Ground state of a quantum tree with eight Dirichlet ends

The wires are AB, AD, BC, CE, DF, FG, FH, GI, HJ, IK, AO, BO, CO, DO, FO, GO, HO, IO of length 1. On each, the Hamiltonian is −d²/dx². At an end marked O, ψ = 0. At the vertices A to K, ψ is continuous and its outgoing slopes add up to zero. Bound the lowest level λ₁.

Bounds are rounded outwards (lower ones down, upper ones up), and the tabulated energies are rounded up. Gaps come from the printed bounds.

The total length is 18, and cutting CE, HJ or IK would isolate a part from O, so rearrangement onto an interval with one free end gives λ₁ ≥ π²/1296 ≥ 0.00761.

The torsion function w solves −w″ = 1. Its vertex values, named after the vertices, obey Σ(own − neighbour's)/ℓ = Σℓ/2, summed over a vertex's wires, of lengths ℓ:

6A − 2B − 2D = 3
−2A + 6B − 2C = 3
−2B + 6C − 2E = 3
−2A + 6D − 2F = 3
−2C + 2E = 1
−D + 4F − G − H = 2
−2F + 6G − 2I = 3
−2F + 6H − 2J = 3
−2G + 6I − 2K = 3
−2H + 2J = 1
−2I + 2K = 1

So (A, B, C, D, E, F, G, H, I, J, K) = (35, 36, 40, 36, 51, 40, 38, 42, 41, 53, 52)/22.

wire | ℓ | w, with x from the first end | maximum | ∫w | ∫w²
AB | 1 | 35/22 + 6x/11 − x²/2 | 1.740 at x = 6/11 | 56/33 | 2.881
AD | 1 | 35/22 + 6x/11 − x²/2 | 1.740 at x = 6/11 | 56/33 | 2.881
BC | 1 | 18/11 + 15x/22 − x²/2 | 1.869 at x = 15/22 | 1.8106 | 3.282
CE | 1 | 20/11 + x − x²/2 | 51/22 at E | 71/33 | 4.651
DF | 1 | 18/11 + 15x/22 − x²/2 | 1.869 at x = 15/22 | 1.8106 | 3.282
FG | 1 | 20/11 + 9x/22 − x²/2 | 1.902 at x = 9/22 | 1.8561 | 3.447
FH | 1 | 20/11 + 13x/22 − x²/2 | 1.993 at x = 13/22 | 1.9470 | 3.793
GI | 1 | 19/11 + 7x/11 − x²/2 | 1.930 at x = 7/11 | 62/33 | 3.533
HJ | 1 | 21/11 + x − x²/2 | 53/22 at J | 74/33 | 5.051
IK | 1 | 41/22 + x − x²/2 | 26/11 at K | 2.1970 | 4.849
AO | 1 | 35/22 − 12x/11 − x²/2 | 35/22 at A | 29/33 | 0.985
BO | 1 | 18/11 − 25x/22 − x²/2 | 18/11 at B | 0.9015 | 1.037
CO | 1 | 20/11 − 29x/22 − x²/2 | 20/11 at C | 0.9924 | 1.262
DO | 1 | 18/11 − 25x/22 − x²/2 | 18/11 at D | 0.9015 | 1.037
FO | 1 | 20/11 − 29x/22 − x²/2 | 20/11 at F | 0.9924 | 1.262
GO | 1 | 19/11 − 27x/22 − x²/2 | 19/11 at G | 0.9470 | 1.147
HO | 1 | 21/11 − 31x/22 − x²/2 | 21/11 at H | 1.0379 | 1.382
IO | 1 | 41/22 − 15x/11 − x²/2 | 41/22 at I | 1.0152 | 1.321

For a positive function, the least value of −w″/w is a lower bound (Barta), so λ₁ ≥ 1/max w ≥ 0.4150. As a trial state, w gives λ₁ ≤ ∫w/∫w² ≈ 26.95/47.08, at most 0.5725.

Grounding one more vertex (ψ = 0 there) gives a lowest level of at most λ₂. The new torsion function peaks at 2.325 for A, 2.372 for B, 2.393 for C, 70/31 for D, 2.401 for E, 77/34 for F, 2.302 for G, 2.301 for H, 2.312 for I, 2.310 for J and 2.355 for K. With D grounded it has A = 25/26, B = 18/13, C = 22/13, E = 57/26, F = 40/31, G = 47/31, H = 51/31, I = 109/62, J = 133/62, K = 70/31 and peaks at K, so Barta gives λ₂ ≥ 0.442.

With more digits, the energy of w is 26.9545/47.0839 ≈ 0.57248, and its variance is 18/47.0839 − 0.57248² ≈ 0.0546. Temple's inequality needs λ₂ above that energy, so 0.442 is of no use with w. Each further step solves −v″ = w and replaces w by v. The table gives its energy and variance, and Temple's bound both with λ₂ ≥ 0.442 and with λ₂ ≥ 0.642, which an exact count of levels proves.

step | upper | variance | lower, with 0.442 | with 0.642 | smaller gap/upper | time so far
1 | 0.5725 | 0.0546 | no bound | no bound | – | <1 ms
2 | 0.5633 | 0.00117 | no bound | 0.5484 | 2.6% | 2 ms
3 | 0.56174 | 0.00032 | no bound | 0.5577 | 0.72% | 4 ms
4 | 0.56113 | 0.00014 | no bound | 0.5593 | 0.33% | 7 ms

With the bound on λ₂ at 1.14 times the last energy, this converges slowly. On a wire of length ℓ, a solution of energy k² is fixed by its end values, which allows an exact count. The number of levels below k² is Σ⌊kℓ/π⌋ plus the number of negative Gaussian pivots of the vertex matrix with diagonal Σ cot kℓ and off-diagonals −1/sin kℓ.

Here every kℓ is below π, so only the pivots count.

k | pivots, A to K | count
0.7482 | 3.23, 2.56, 2.39, 2.33, 0.149, 3.23, 2.56, 2.39, 2.33, 0.149, 0.00026 | 0
0.7483 | 3.23, 2.56, 2.39, 2.33, 0.149, 3.23, 2.56, 2.39, 2.33, 0.149, −0.00076 | 1

The count alone gives 0.55980 ≤ λ₁ ≤ 0.55996.